An entropy bound for a polygonal well

(a) A particle in the plane has H = −∇² + N² (ħ²/2m = 1), where N = max[−3x − 3y, 3x − 3y, 2x, x + y, y − x, −3x − y]. Enclose its lowest energy E₀.
(b) As in (a), with N = max[6x + y, y − x, −3x − y, −3x − 3y, 3x − 3y].

Bounds are rounded outwards (lower ones down, upper ones up). Percentage gaps come from the rounded numbers as printed.

(a) Cut the polygon N ≤ 1 into triangles from the origin. The polygon's sides are
  −3x − 3y = 1 from (−1/3, 0) to (0, −1/3): area 1/18, |∇N|² = 18
  3x − 3y = 1 from (0, −1/3) to (1/2, 1/6): area 1/12, |∇N|² = 18
  2x = 1 from (1/2, 1/6) to (1/2, 1/2): area 1/12, |∇N|² = 4
  x + y = 1 from (1/2, 1/2) to (0, 1): area 1/4, |∇N|² = 2
  y − x = 1 from (0, 1) to (−1/2, 1/2): area 1/4, |∇N|² = 2
  −3x − y = 1 from (−1/2, 1/2) to (−1/3, 0): area 1/12, |∇N|² = 10
So its area is A = 1/18 + 1/12 + 1/12 + 1/4 + 1/4 + 1/12 = 29/36, and |∇N|² has the mean μ = (1 + 3/2 + 1/3 + 1/2 + 1/2 + 5/6)/(29/36) = 168/29.

The logarithmic Sobolev inequality and Gibbs's principle give βE₀ ≥ 2 + ln(πβ/Z) for every β > 0, where Z = ∫exp(−βN²) = A/β. The best β makes the right side 2. The logarithmic Sobolev bound is E₀ ≥ 2√(π/A) = 2√(36π/29) = 12√29·√π/29 > 3.94.

The state exp(−aN²/2) has the energy μa + 1/a. The best width of the trial state gives E₀ ≤ 2√μ = 2√(168/29) = 4√1218/29 < 4.82.

So 3.94 ≤ E₀ ≤ 4.82, a gap of 18% of the upper bound. A grid gives about 4.14 (uncertified).

(b) The polygon's sides are
  6x + y = 1 from (4/21, −1/7) to (0, 1): area 2/21, |∇N|² = 37
  y − x = 1 from (0, 1) to (−1/2, 1/2): area 1/4, |∇N|² = 2
  −3x − y = 1 from (−1/2, 1/2) to (−1/3, 0): area 1/12, |∇N|² = 10
  −3x − 3y = 1 from (−1/3, 0) to (0, −1/3): area 1/18, |∇N|² = 18
  3x − 3y = 1 from (0, −1/3) to (4/21, −1/7): area 2/63, |∇N|² = 18
So its area is A = 2/21 + 1/4 + 1/12 + 1/18 + 2/63 = 65/126, and |∇N|² has the mean μ = (74/21 + 1/2 + 5/6 + 1 + 4/7)/(65/126) = 162/13.

The logarithmic Sobolev bound is E₀ ≥ 2√(π/A) = 2√(126π/65) = 6√910·√π/65 > 4.93.

The best width of the trial state gives E₀ ≤ 2√μ = 2√(162/13) = 18√26/13 < 7.07.

So 4.93 ≤ E₀ ≤ 7.07, a gap of 30% of the upper bound. A grid gives about 5.59 (uncertified).